Spin conditions in density-matrix bounds: nitroxyl (HNO), (6e, 6o)

The model geometry, chosen for the triplet, is Cs, with these bond lengths in Å: N–O 1.21; N–H 1.03. Angle: H–N–O 120°. H is the Coulomb Hamiltonian of 6 electrons in the 6 natural orbitals of a CASSCF/cc-pVDZ solution, averaged equally over ³A″ and ¹A′, with 5 inner orbitals (4 a′, 1 a″) kept full. This finite model is defined by its integrals in double precision, and its lower bounds say nothing about the continuum.

Orbitals (Cs labels; main atomic weights):
1 (a′): mixed; O 2p 43%, N 2p 34%
2 (a′): σ(N–O, N–H); N 2p 46%, O 2p 36%
3 (a′): in-plane π*(N–O); O 2p 55%, N 2p 29%
4 (a″): π*(N–O); N 2p 61%, O 2p 38%
5 (a′): σ*(N–O, N–H); H 1s 35%, N 2s 22%, N 2p 19%
6 (a′): σ*(N–O, N–H); N 2p 45%, H 1s 20%, O 2p 20%

The determinant Φ with occupations |221100⟩ and unpaired spins up lies at −129.7799 hartree. E is H's lowest triplet eigenvalue, in millihartree (mEh) from there, and −E will be called the correlation energy. How much does each way of imposing the spin tighten the lower bound, and can the bounds order the triplet and the singlet of this H?

Energy bounds are rounded outwards (lower ones down, upper ones up). The gaps and percentages that follow come from the printed numbers.

⟨H⟩ is linear in the one- and two-electron density matrices (the moments), so its minimum under conditions that every state obeys is a lower bound, here certified in interval arithmetic. The minimizing moments are called the optimum. With annihilators a, occupations n = a†a and their total N, ⟨B†B⟩ ≥ 0 for any linear combination B of monomials aa (D), a†a† (Q) or a†a (G). For aaa (T1) or a†aa (T2), the three-electron terms cancel in ⟨B†B + BB†⟩ ≥ 0. T2′ is ⟨B†B + CC†⟩ ≥ 0, where C is of type a†aa and B adds single annihilators to it.

Full CI (99 ³A″ functions) gives a state Ψ with the leading weights |221100⟩ 0.977, |111111⟩ 0.0051, |201102⟩ 0.0035, |021120⟩ 0.0035, |112101⟩ 0.0015, |112110⟩ 0.0015 and occupations 1.980, 1.978, 1.002, 1.000, 0.022, 0.018. Ψ proves E ≤ −51.033 and is numerically exact, so a lower bound's gap to that is its own slack. The lowest singlet (¹A′, led by |222000⟩ 0.962, |220200⟩ 0.015) is at most −57.936, the lowest quintet (⁵A″, led by |121110⟩ 0.404, |211110⟩ 0.398) is at most 695.1 and the lowest septet (⁷A″, led by |111111⟩ 1.00) is at most 1646.0.

With only ⟨X(N − 6)⟩ = 0, for X = 1 or a†a, every spin is admitted, so the singlet caps the bound at −57.936. ⟨X(S_z − 1)⟩ = 0 admits every S ≥ 1. ⟨S²⟩ = 2 on spin-averaged moments admits mixtures, such as 2/3 singlet and 1/3 quintet (2/3×0 + 1/3×6 = 2). Those trial states give 2/3×(−57.936) + 1/3×695.1 ≈ 193.1, which is above E, so this mixture does no harm. One can also fix ⟨S²⟩ together with any S_z of the triplet. In the top component, S_z = 1, which is Ψ's and has 4 ↑ and 2 ↓ electrons, ⟨S₋S₊⟩ = 2 − 1×2 = 0, so ⟨XS₊⟩ = 0 as well.

Lower bounds on E, with gaps over the correlation energy:
imposed | moments | DQG | DQG+T1 | DQG+T1+T2′ | seconds | ⟨S²⟩ at DQG
no spin | 237 | −66.25 (30%) | −59.96 (17%) | −58.08 (14%) | 0.2/0.3/1.2 | 0.76
S², averaged | 237 | −62.68 (23%) | −53.44 (4.7%) | −51.284 (0.49%) | 0.1/0.3/1.3 | 2.00
S_z = 1 alone | 578 | −53.04 (3.9%) | −51.388 (0.70%) | −51.059 (0.051%) | 0.7/1.3/5.5 | 2.00
S², S_z = 0 | 578 | −61.16 (20%) | −53.031 (3.9%) | −51.239 (0.40%) | 0.5/0.9/5.4 | 2.00
S², S_z = 1, S₊ | 578 | −52.929 (3.7%) | −51.383 (0.69%) | −51.056 (0.045%) | 0.7/1.2/5.3 | 2.00

The top component closes 84% of the averaged DQG gap. In a true triplet, the projection theorem gives that component's n↑, n↓ = n/2 ± 1/2 ⟨s·S⟩ for an orbital with occupation n and spin s. At the DQG optima (uncertified):
orbital | n↑, n↓ in Ψ | top component | averaged n | averaged ⟨s·S⟩ | implied n↑, n↓
1 | 0.992, 0.988 | 0.992, 0.986 | 1.974 | 0.006 | 0.990, 0.984
2 | 0.990, 0.988 | 0.990, 0.988 | 1.975 | −0.001 | 0.987, 0.988
3 | 0.996, 0.006 | 0.995, 0.007 | 1.010 | 0.984 | 0.997, 0.013
4 | 1.000, 0.000 | 1.000, 0.000 | 0.990 | 1.003 | 0.997, −0.007
5 | 0.012, 0.010 | 0.013, 0.010 | 0.026 | 0.003 | 0.015, 0.012
6 | 0.010, 0.008 | 0.011, 0.009 | 0.024 | 0.005 | 0.015, 0.010
No triplet has n₄↓ = −0.007.

Even in the top component, the DQG optimum violates T1, for example on orbitals 1 [mixed], 2 [σ(N–O, N–H)] and 5, 6 [σ*(N–O, N–H)]. Take B₁ = a₆↓a₆↑a₁↑ and B₂ = a₆↓a₅↑a₂↑ (braces are anticommutators).
rounded mean of | Ψ | DQG
{B₁†, B₁} = n₁↑n₆↑n₆↓ + (1−n₁↑)(1−n₆↑)(1−n₆↓) = 1 − n₁↑ − n₆↑ − n₆↓ + n₁↑n₆↑ + n₁↑n₆↓ + n₆↑n₆↓ | 0.00795 | 0.00924
{B₂†, B₂} = n₂↑n₅↑n₆↓ + (1−n₂↑)(1−n₅↑)(1−n₆↓) | 0.00486 | 0.00326
{B₁†, B₂} = [n₆↓ + (1−n₆↓)]a†₁↑a†₆↑a₅↑a₂↑ = a†₁↑a†₆↑a₅↑a₂↑ | −0.00570 | −0.00576
In the last column the cross term's size exceeds the Cauchy–Schwarz limit √(0.00924×0.00326) = 0.00549. For B = B₁ + 2B₂, ⟨B†B + BB†⟩ = 0.00924 + 4×0.00326 − 4×0.00576 = −0.00076, against 0.00459 in Ψ. Alone, this 2×2 block gives E ≥ −52.920, closing 0.5% of the gap.

There too, the DQG optimum violates T2, for example on orbitals 4 [π*(N–O)] and 5 [σ*(N–O, N–H)]. For B = a†₅↓a₄↓a₄↑, {B†, B} = n₄↑n₄↓(1−n₅↓) + (1−n₄↑)(1−n₄↓)n₅↓ = n₅↓ + n₄↑n₄↓ − n₄↑n₅↓ − n₄↓n₅↓ has the rounded mean 0.00000 in Ψ, but −0.00013 in that optimum. Alone, this inequality gives E ≥ −52.923, closing 0.3% of the gap.

With averaged moments, the DQG optimum violates T1, for example on orbitals 2 [σ(N–O, N–H)], 4 [π*(N–O)] and 6 [σ*(N–O, N–H)]. Take B₁ = a₆↓a₄↑a₂↑ and B₂ = a₆↑a₄↓a₂↑.
rounded mean of | averaged Ψ | DQG
{B₁†, B₁} = n₂↑n₄↑n₆↓ + (1−n₂↑)(1−n₄↑)(1−n₆↓) = 1 − n₂↑ − n₄↑ − n₆↓ + n₂↑n₄↑ + n₂↑n₆↓ + n₄↑n₆↓ | 0.0051 | 0.0034
{B₂†, B₂} = n₂↑n₄↓n₆↑ + (1−n₂↑)(1−n₄↓)(1−n₆↑) | 0.0027 | −0.0005
{B₁†, B₂} = [n₂↑ + (1−n₂↑)]a†₄↑a†₆↓a₆↑a₄↓ = a†₄↑a†₆↓a₆↑a₄↓ | 0.0003 | 0.0029
The last column's −0.0005 for B₂ is already impossible, and the cross term makes it worse. For B = B₁ − B₂, ⟨B†B + BB†⟩ = 0.0034 − 0.0005 − 2×0.0029 = −0.0029, against 0.0072 in the averaged Ψ.

The singlet is bounded with averaged moments and ⟨S²⟩ = 0. With the top component's bounds and the two trial energies, that encloses its height above the triplet.
conditions | singlet ≥ | at least | at most
DQG | −63.85 | −63.85 − (−51.033) = −12.817 | −57.936 − (−52.929) = −5.007
DQG+T1 | −59.354 | −59.354 − (−51.033) = −8.321 | −57.936 − (−51.383) = −6.553
DQG+T1+T2′ | −58.034 | −58.034 − (−51.033) = −7.001 | −57.936 − (−51.056) = −6.880
DQG proves that the singlet is the lower of the two in these orbitals, and the last rung pins the splitting to a width of 0.121, or 1.8% of the trial energies' difference.